Energy bounds for the spin-½ transverse-field Ising chain with bronze-mean bonds

An infinite chain has spins Sₙ of length ½ (ħ = 1). A bond of type A adds −0.5 SˣₙSˣₙ₊₁ to H, and one of type B adds −SˣₙSˣₙ₊₁. Each site adds −0.5 Sᶻₙ. The letters are those of the infinite word that A → AAAB, B → A generates. Bound the ground-state energy per site, e.

Bounds are rounded outwards (lower ones down, upper ones up). Gaps come from the printed bounds.

The word begins AAABAAABAAABAAAABAAABAAA. The letter counts transform by [[3, 1], [1, 0]], with leading eigenvalue (3 + √13)/2, so A and B have frequencies (1 + √13)/6 and (5 − √13)/6. Counting longer words in the substituted ones gives theirs likewise. Share each term equally among the windows of three spins that hold it. H is the sum of the windows' operators, so e is at least the mean of their lowest levels.

bonds | frequency | operator | lowest level
AA | (−2 + √13)/3 | −0.25 Sˣ₁Sˣ₂ − 0.25 Sˣ₂Sˣ₃ − (1/6) Sᶻ₁ − (1/6) Sᶻ₂ − (1/6) Sᶻ₃ | −0.2733
AB | (5 − √13)/6 | −0.25 Sˣ₁Sˣ₂ − 0.5 Sˣ₂Sˣ₃ − (1/6) Sᶻ₁ − (1/6) Sᶻ₂ − (1/6) Sᶻ₃ | −0.3051
BA | (5 − √13)/6 | −0.5 Sˣ₁Sˣ₂ − 0.25 Sˣ₂Sˣ₃ − (1/6) Sᶻ₁ − (1/6) Sᶻ₂ − (1/6) Sᶻ₃ | −0.3051

So e ≥ −0.2881.

On four spins equal shares give −0.2847. Shares may depend on the word, if they still add up along the chain. These optimized and rounded ones do better:

bonds | frequency | operator | lowest level
AAA | (−3 + √13)/2 | −0.12 Sˣ₁Sˣ₂ − 0.26 Sˣ₂Sˣ₃ − 0.12 Sˣ₃Sˣ₄ − 0.26 Sᶻ₂ − 0.24 Sᶻ₃ | −0.2695
AAB | (5 − √13)/6 | −0.12 Sˣ₁Sˣ₂ − 0.24 Sˣ₂Sˣ₃ − 0.24 Sˣ₃Sˣ₄ − 0.24 Sᶻ₂ − 0.2 Sᶻ₃ − 0.04 Sᶻ₄ | −0.2683
ABA | (5 − √13)/6 | −0.14 Sˣ₁Sˣ₂ − 0.52 Sˣ₂Sˣ₃ − 0.14 Sˣ₃Sˣ₄ − 0.02 Sᶻ₁ − 0.26 Sᶻ₂ − 0.26 Sᶻ₃ − 0.02 Sᶻ₄ | −0.3230
BAA | (5 − √13)/6 | −0.24 Sˣ₁Sˣ₂ − 0.24 Sˣ₂Sˣ₃ − 0.12 Sˣ₃Sˣ₄ − 0.04 Sᶻ₁ − 0.2 Sᶻ₂ − 0.22 Sᶻ₃ | −0.2593

So e ≥ −0.2793.

From above, cut the chain into blocks in symmetrized ground states, so that cut bonds average to zero. For example, open blocks have ground energies −0.515 for A, −0.559 for B, −1.047 for AAA, −1.092 for AAB and −1.093 for ABA. Optimized cuts give e ≤ −0.2672 for blocks of up to 2 spins, −0.2721 for 4, −0.2735 for 6, −0.2744 for 8, −0.2748 for 10, −0.2751 for 12 and −0.2753 for 14. With up to six, the main blocks are BAAAB (32% of the spins), ABAA (15%) and AABAA (14%). After 6 substitutions A and B become blocks of 1549 and 469 spins that tile the chain with the frequencies of A and B. On them, matrix-product states of bond dimension 16 have energies of at most −428.503 and −129.683, so the mean energy over the mean length gives e ≤ −0.27662.

In the optimized lower bounds below, each window may pass to the next any operator on their common spins, which can beat the shares printed above. A gap is the distance to −0.27662, as a fraction of |e| ≈ 0.27662.

spins | words | equal shares | gap | optimized | gap | time
3 | 3 | −0.2881 | 4.2% | −0.2823 | 2.1% | 0.1 s
4 | 4 | −0.2847 | 2.9% | −0.2786 | 0.72% | 0.2 s
5 | 5 | −0.2828 | 2.2% | −0.27738 | 0.27% | 0.3 s
6 | 6 | −0.2817 | 1.8% | −0.27693 | 0.11% | 2 s

Hence −0.27693 ≤ e ≤ −0.27662. The lower bound comes from the optimized windows of six spins in this table, by a separate certificate that is not printed.